The transverse-field Ising model on an 8-site fragment of the body-centred cubic lattice, at Γ = 0.5

With Pauli matrices on 8 sites, H = C − Γ Σ Xᵢ and C = Σ J ZᵢZⱼ over 10 bonds:
J = 1 on 1–4, 1–5, 2–4, 2–5, 3–5, 4–6, 4–7, 4–8, 5–7, 5–8
Bound the lowest energy E₀.

Bounds are rounded outwards (lower ones down, upper ones up), and the values g(b) are rounded down before they are summed. Errors come from the printed bounds.

C is least, −10, in 2 configurations, such as {4,5} down. So −10 − 8×0.5 = −14 ≤ E₀ ≤ −10. Give each site half of its bonds' energy, of size at most ½Σ|J|. Xᵢ anticommutes with that, so E₀ ≥ −2×√(0.5² + 0.5²) − 4×√(0.5² + 1²) − 2×√(0.5² + 2.5²) ≥ −10.986.

No off-diagonal element is positive, so E₀ ≥ min Hψ/ψ over configurations, for any ψ > 0 (Barta). Take ψ = r^(C/2) with r = 0.591. If flipping site i raises C by 2bᵢ, then Hψ/ψ = Σ g(bᵢ) with g(b) = −b/2 − 0.5×0.591ᵇ, which is at least −2.537 at b = 5, −1.604 at 3, −1.175 at 2, −0.796 at 1, −0.5 at 0, −0.347 at −1, −0.432 at −2, −0.923 at −3, −4.435 at −5. The worst configuration at each value of C:
C | configurations | down spins of the worst | Hψ/ψ
−10 | 2 | {4,5} | 2g(5) + 4g(2) + 2g(1) ≥ −11.366
−8 | 4 | {3,4,5} | g(5) + g(3) + 4g(2) + g(1) + g(−1) ≥ −9.984
−6 | 10 | {1,4,5} | 2g(3) + 3g(2) + 2g(1) + g(−2) ≥ −8.757
−4 | 16 | {1,3,4,5} | g(3) + 3g(2) + 2g(1) + g(−1) + g(−2) ≥ −7.5
−2 | 52 | {3,4} | g(5) + 2g(1) + 4g(0) + g(−3) ≥ −7.052
0 | 88 | {4} | g(5) + g(1) + 4g(0) + g(−1) + g(−5) ≥ −10.115
2 | 52 | {3,5} | g(3) + 4g(0) + 2g(−1) + g(−5) ≥ −8.733
4 | 16 | {1,3} | g(2) + g(1) + 2g(−1) + 3g(−2) + g(−3) ≥ −4.884
6 | 10 | {3,6} | 2g(1) + 4g(−2) + 2g(−3) ≥ −5.166
8 | 4 | {3} | g(1) + g(−1) + 4g(−2) + g(−3) + g(−5) ≥ −8.229
10 | 2 | {} | 2g(−1) + 4g(−2) + 2g(−5) ≥ −11.292
So Barta's bound is E₀ ≥ −11.366.

The eigenvector certifies −10.53577 ≤ E₀ ≤ −10.53576. It has mean X ≈ 0.26, and weight ≈ 0.84 on the 2 minima of C. Optimized Barta and Rayleigh bounds, with sizes counted after symmetry, and errors from that upper end relative to the 0.53576 that it gains below −10:
  log ψ ∝ C (1 parameter): −11.360 (154%) and −10.455 (15%)
  a weight per bond (2 parameters): −11.314 (145%) and −10.482 (10%)
  + ZᵢZⱼ at distance 2 (5 parameters): −10.582 (8.6%) and −10.507 (5.4%)
  + all ZᵢZⱼ (7 parameters): −10.573 (7.0%) and −10.513 (4.2%)
  + any function of each bᵢ (10 parameters, 0.1 s): −10.5405 (0.88%) and −10.5337 (0.38%)
Minimizing ⟨H⟩ subject only to ⟨O†O⟩ ≥ 0 needs no enumeration. It gives −10.600 (12%; 24 moments) with O spanned by 1 and single Paulis, −10.600 (12%; 34 moments) with bond ZZ too and −10.53673 (0.18%; 110 moments, 0.2 s) with all bond strings.

The two simple lower bounds at other fields, each retuned:
Γ | anticommutation ≥ | r | Barta ≥ | E₀ ≤
0.25 | −10.27 | 0.503 | −10.53 | −10.13
1 | −13.28 | 0.694 | −13.64 | −12.03
3 | −26.55 | 0.8545 | −26.63 | −24.93
10 | −80.85 | 0.9515 | −80.85 | −80.25